Spectral gap of a quantum graph with 14 vertices and 20 wires

The wires are AB, BG, BK, CE, DF, EH, FI, FM, GI, GK, HN of length 1; AJ, AL, BC, CD, CJ, DE, DG, HK, IJ of length 2. The Hamiltonian is −d²/dx², with ψ continuous and outgoing slopes that add up to zero at each vertex, so λ₁ = 0. Bound the gap λ₂. How far does it rise when two vertices are merged?

Bounds are rounded outwards (lower ones down, upper ones up). Percentages and ratios come from the printed bounds.

Cutting AL, FM or HN disconnects the graph, so rearrangement compares it only with an interval of the same length 29 (Nicaise): λ₂ ≥ π²/841 ≥ 0.0117.

From above, take ψ linear on each wire, with A = 7, B = 2, C = −1, D = −3, E = −4, F = −2, G = 0, H = −4, I = −1, J = 3, K = 0, L = 12, M = −3, N = −5.

wire | ℓ | ∫ψ′² | ∫ψ | ∫ψ²
AB | 1 | 25 | 9/2 | 67/3
AJ | 2 | 8 | 10 | 158/3
AL | 2 | 25/2 | 19 | 554/3
BC | 2 | 9/2 | 1 | 2
BG | 1 | 4 | 1 | 4/3
BK | 1 | 4 | 1 | 4/3
CD | 2 | 2 | −4 | 26/3
CE | 1 | 9 | −5/2 | 7
CJ | 2 | 8 | 2 | 14/3
DE | 2 | 1/2 | −7 | 74/3
DF | 1 | 1 | −5/2 | 19/3
DG | 2 | 9/2 | −3 | 6
EH | 1 | 0 | −4 | 16
FI | 1 | 1 | −3/2 | 7/3
FM | 1 | 1 | −5/2 | 19/3
GI | 1 | 1 | −1/2 | 1/3
GK | 1 | 0 | 0 | 0
HK | 2 | 8 | −4 | 32/3
HN | 1 | 1 | −9/2 | 61/3
IJ | 2 | 8 | 2 | 14/3
all | 29 | 103 | 9/2 | 1147/3

With its mean removed, λ₂ ≤ 103/(1147/3 − (9/2)²/29) = 35844/132809 ≤ 0.2699.

On all such functions, ∫ψ′² − 0.24∫ψ² has the diagonal (1.6, 3.1, 1.94, 1.94, 2.18, 2.76, 3.1, 2.18, 2.18, 1.02, 2.18, 0.34, 0.92, 0.92) and the off-diagonals −1.04 for ℓ = 1 and −0.58 for ℓ = 2. Of its pivots 1.60, 2.42, 1.80, 1.75, 1.10, 1.88, 1.94, 0.852, −0.030, 128, 2.34, 0.139, 0.298, 0.179, one is negative, so these functions' gap exceeds 0.24. The rest of a general ψ vanishes at the vertices, adds its energy without a cross term, and costs at least π²/4. By Cauchy–Schwarz, 1/λ₂ ≤ 1/0.24 + 4/π², so λ₂ ≥ 0.2187. Dividing the wires into equal elements, the same two arguments give:

length | nodes | lower | upper | width/upper | time
1 | 23 | 0.2420 | 0.2482 | 2.5% | 2 ms
1/2 | 52 | 0.2428 | 0.2444 | 0.65% | 3 ms
1/4 | 110 | 0.24307 | 0.24345 | 0.16% | 8 ms
1/8 | 226 | 0.243122 | 0.243216 | 0.039% | 30 ms

On a wire of length ℓ, a solution of energy k² is fixed by its end values, which allows an exact count. The number of levels below k² is Σ⌊kℓ/π⌋ plus the number of negative Gaussian pivots of the vertex matrix with diagonal Σ cot kℓ and off-diagonals −1/sin kℓ.

Here every kℓ is below π, so only the pivots count.

k | pivots, A to N | count
0.49309 | 3.18, 4.84, 3.55, 3.44, 2.06, 3.62, 3.55, 1.11, −3.03, 11.6, 4.24, 0.202, 0.396, 3.9×10⁻⁵ | 1
0.4931 | 3.18, 4.84, 3.55, 3.44, 2.06, 3.62, 3.55, 1.11, −3.03, 11.6, 4.24, 0.202, 0.396, −0.00036 | 2

The count alone gives 0.2431377 ≤ λ₂ ≤ 0.2431477, and its lower bound is 21 times the first one.

Merging is one constraint, so the new gap lies between λ₂ and λ₃. The same count gives λ₃ ≤ 0.3635, and is repeated for seven of the 91 pairs, starting where the trial ψ differs most.

merged | trial ψ at its vertices | new λ₂ ≥ | new λ₂ ≤ | change of midpoint
L with N | 12, −5 | 0.34036 | 0.34037 | +40%
A with D | 7, −3 | 0.33789 | 0.33790 | +39%
B with E | 2, −4 | 0.28789 | 0.28790 | +18%
C with J | −1, 3 | 0.27304 | 0.27305 | +12%
D with K | −3, 0 | 0.25118 | 0.25119 | +3.3%
D with N | −3, −5 | 0.24435 | 0.24436 | +0.50%
D with H | −3, −4 | 0.24392 | 0.24393 | +0.32%

Among these, the largest rise is 40%, for L with N.